A bulk donor with uniaxial chiral spin–orbit coupling, in a Zeeman field

In effective atomic units, H = ½p² + 0.6(σ_xp_x + σ_yp_y) + 0.2σ_zp_z − ½σ_z − 1/r, with Pauli matrices σ. Enclose E, the lowest level with J_z = L_z + σ_z/2 = −1/2, in the 3D continuum.

Bounds, including intermediate ones, are rounded outwards (lower ones down, upper ones up), and each ε up to which W ≥ 0 is proved is rounded down. Gaps and percentages come from the printed numbers.

Without the attraction, H₀ has the lowest band ½p² − √((0.6p_x)² + (0.6p_y)² + (0.2p_z − 0.5)²). At its minimum the spin lies along the field, and the energy is E₀ = −0.2²/2 − 0.5 = −0.52.

Absorbing the coupling into a matrix gauge field costs at most (0.04 + 0.36 + 0.36)/2, so the diamagnetic inequality gives E ≥ −0.5 − 0.38 − 0.5 = −1.38. Giving 0.325p² to the attraction puts its lowest level in this sector, n = 1, at −0.5/0.65. Then the band of H₀ − 0.325p² starts at −0.6²/0.7 − 0.35·0.5²/0.64 ≥ −0.6511. Together, E ≥ −1.4204. From above, the trial function e^(−λr) with nℓ, m, spin = 1s, 0, ↓ has ⟨H⟩ = 0.5λ² − λ + 0.5, and λ = 1 gives E ≤ 0.

To prove E ≥ ε, show that H − ε has no negative eigenvalue. For a share t of the kinetic energy, write H − ε = [t(p² + λ²)/2 − 1/r] + W. The bracket is diagonal in the Sturmians, which are Coulomb functions with the common exponent λ and ⟨1/r⟩ = 1, here times i^ℓ. Its entries are tλn − 1, with n = radial nodes + ℓ + 1, so only the first few are negative. If W ≥ 0, then W ≥ WP(PWP)⁻¹PW for any projector P (Aronszajn), and with P on a few Sturmians that leaves a finite matrix. For one function φ, with w = ⟨s, Wφ⟩ on each Sturmian s, the determinant changes sign, so that one negative eigenvalue is lifted, if ⟨φ, Wφ⟩ + Σw²/(tλn − 1) < 0. Sturmians left out of a table have w = 0.

Take t = 0.57, λ = 1.1 and ε = −0.94. Then the band of H₀ − 0.285p² starts at −0.6²/0.86 − 0.43·0.5²/0.64 ≥ −0.58658. That is at least ε + tλ²/2 = −0.59515, so W ≥ 0. For the single Sturmian φ with nℓ, m, spin = 1s, 0, ↓,
  Wφ = [0.473/r + 0.335 + 0.6(σ_xp_x + σ_yp_y) + 0.2σ_zp_z − ½σ_z]φ.
The table has each operator's element between s and φ at λ = 1. By scaling, w is their sum with the weights 0.335/1.1 ≈ 0.30455, 0.6, 0.2 and −0.5/1.1 ≈ −0.45455, plus 0.473 for s = φ.
s (nℓ, m, spin) | overlap | σ_xp_x + σ_yp_y | σ_zp_z | σ_z | w | tλn − 1 | w²/(tλn − 1)
1s, 0, ↓ | 1 | 0 | 0 | −1 | 1.232 | −0.373 | −4.069
2s, 0, ↓ | −√2/2 | 0 | 0 | √2/2 | −0.5368 | 0.254 | 1.134
2p, 0, ↓ | 0 | 0 | −√2/2 | 0 | −0.1414 | 0.254 | 0.07872
2p, −1, ↑ | 0 | 1 | 0 | 0 | 0.6000 | 0.254 | 1.417
The last column and ⟨φ, Wφ⟩ = 1.232 add up to −0.21 < 0. That lifts the bracket's only negative entry, so E ≥ −0.94.

A mixture φ = Σ c·s does better, at t = 0.54, λ = 1 and ε = −0.85. Then the band of H₀ − 0.27p² starts at −0.6²/0.92 − 0.46·0.5²/0.64 ≥ −0.57100. That covers ε + tλ²/2 = −0.58. With ⟨X⟩ for ⟨s, Xφ⟩ at λ = 1,
  w = ⟨s, Wφ⟩ = 0.46·n·c + 0.35⟨1⟩ + 0.6⟨σ_xp_x + σ_yp_y⟩ + 0.2⟨σ_zp_z⟩ − 0.5⟨σ_z⟩.
s (nℓ, m, spin) | c | ⟨1⟩ | ⟨σ_xp_x + σ_yp_y⟩ | ⟨σ_zp_z⟩ | ⟨σ_z⟩ | w | tλn − 1 | w²/(tλn − 1)
1s, 0, ↓ | 20 | 17.172 | −15.000 | −0.70711 | −17.172 | 14.655 | −0.46 | −466.89
2s, 0, ↓ | 4 | −6.1421 | 0 | 0 | 6.1421 | −1.5408 | 0.08 | 29.676
2p, 0, ↓ | 1 | 2.00000 | 0 | −14.1421 | −2.00000 | −0.20842 | 0.08 | 0.543
2p, −1, ↑ | −15 | −30.000 | 20.000 | 0 | −30.000 | 2.7000 | 0.08 | 91.125
3s, 0, ↓ | 0 | −4.8990 | 8.6603 | 0.40825 | 4.8990 | 1.1137 | 0.62 | 2.00
3p, 0, ↓ | 0 | −1.0000 | 0 | −4.0000 | 1.0000 | −1.6500 | 0.62 | 4.3911
3p, −1, ↑ | 0 | 15.000 | 5.6569 | 0 | 15.000 | 1.1441 | 0.62 | 2.11
3d, 0, ↓ | 0 | 0 | 12.2474 | −1.15470 | 0 | 7.1175 | 0.62 | 81.708
3d, −1, ↑ | 0 | 0 | 1.4142 | −15.000 | 0 | −2.1515 | 0.62 | 7.4661
Here Σ cw = 246.2 and the last column sums to −247.9. Their total is negative, so E ≥ −0.85.

Now P takes all Sturmians with n ≤ N. The upper bound is Rayleigh–Ritz's in the same shells, with its own λ, and both are checked in interval arithmetic.
N | functions | λ | t | lower | upper | gap/binding | seconds, given λ
1 | 1 | 1.1 | 0.57 | −0.94 | 0.00 | 3.2 | 0.009
2 | 4 | 1 | 0.54 | −0.844 | −0.779 | 0.22 | 0.009
3 | 9 | 1 | 0.51 | −0.8159 | −0.8085 | 0.025 | 0.009
5 | 25 | 1.2 | 0.388 | −0.812728 | −0.812639 | 3.0e-4 | 0.01
7 | 49 | 1.2 | 0.388 | −0.81268572 | −0.81268491 | 2.8e-6 | 0.02
10 | 100 | 1 | 0.5 | −0.81268531162 | −0.81268531103 | 2.0e-9 | 0.02
The binding energy obeys 0.29268531103 ≤ E₀ − E ≤ 0.29268531162, and relative gaps use its lower end. The earlier lower bounds fall short of the best upper one by 194% (diamagnetic inequality), 208% (shared kinetic energy), 43% (one-function projection) and 13% (mixture).

Perturbation theory from −1/2 adds 0.5 at first order, and −0.38 (ℓ = 1) at second order. Its total, −0.380, is above the best upper bound by 148% of the binding energy.

Keeping only the lowest angular momenta, at N = 5 and the same λ, with t searched afresh:
max ℓ | its weight in ψ at N = 10 (uncertified) | lower | upper
0 | 0.2187 | −0.92 | 0.00
1 | 0.7328 | −0.849 | −0.781
2 | 0.0442 | −0.8154 | −0.8105
3 | 0.0038 | −0.81305 | −0.81231

At N = 5 and λ = 1.2, a small t leaves more Sturmians with tλn < 1, and a large t makes W ≥ 0 fail sooner:
t | 1/(tλ) | W ≥ 0 is proved up to ε = | lower
0.04 | 20.8 | −0.5497 | none found
0.1 | 8.33 | −0.5943 | none found
0.2 | 4.17 | −0.6690 | −0.81316
0.388 | 2.15 | −0.8126 | −0.812728
0.69 | 1.21 | −1.1986 | −1.199

The best Ritz function's moments (uncertified), with the first trial's in brackets, are ⟨1/r⟩ ≈ 0.644 (1.00), ⟨r⟩ ≈ 2.26 (1.50), ⟨σ_xp_x + σ_yp_y⟩ ≈ −0.722 (0), ⟨σ_zp_z⟩ ≈ −0.0982 (0) and ⟨σ_z⟩ ≈ 0.529 (−1.00).

Other levels, bounded the same way:
sector | level | lower | upper | level − E ≥ | ≤
J_z = 1/2 | 1 | −1.15863 | −1.15862 | −0.34595 | −0.34593
J_z = 3/2 | 1 | −0.73132 | −0.73131 | 0.08136 | 0.08138
J_z = −3/2 | 1 | −0.64359 | −0.64358 | 0.16909 | 0.16911

The sector's lowest level of H + gσ_z is concave in g, and its slope is the mean ⟨σ_z⟩. So the chords between lower bounds at ±g and E ≤ −0.81268531103 enclose that mean.
g | lower at g | lower at −g | mean ≥ | ≤
0.1 | −0.76893884623 | −0.87313404567 | 0.43 | 0.61
0.01 | −0.80748315861 | −0.81805490165 | 0.520 | 0.537
0.002 | −0.81163133570 | −0.81374598517 | 0.5269 | 0.5304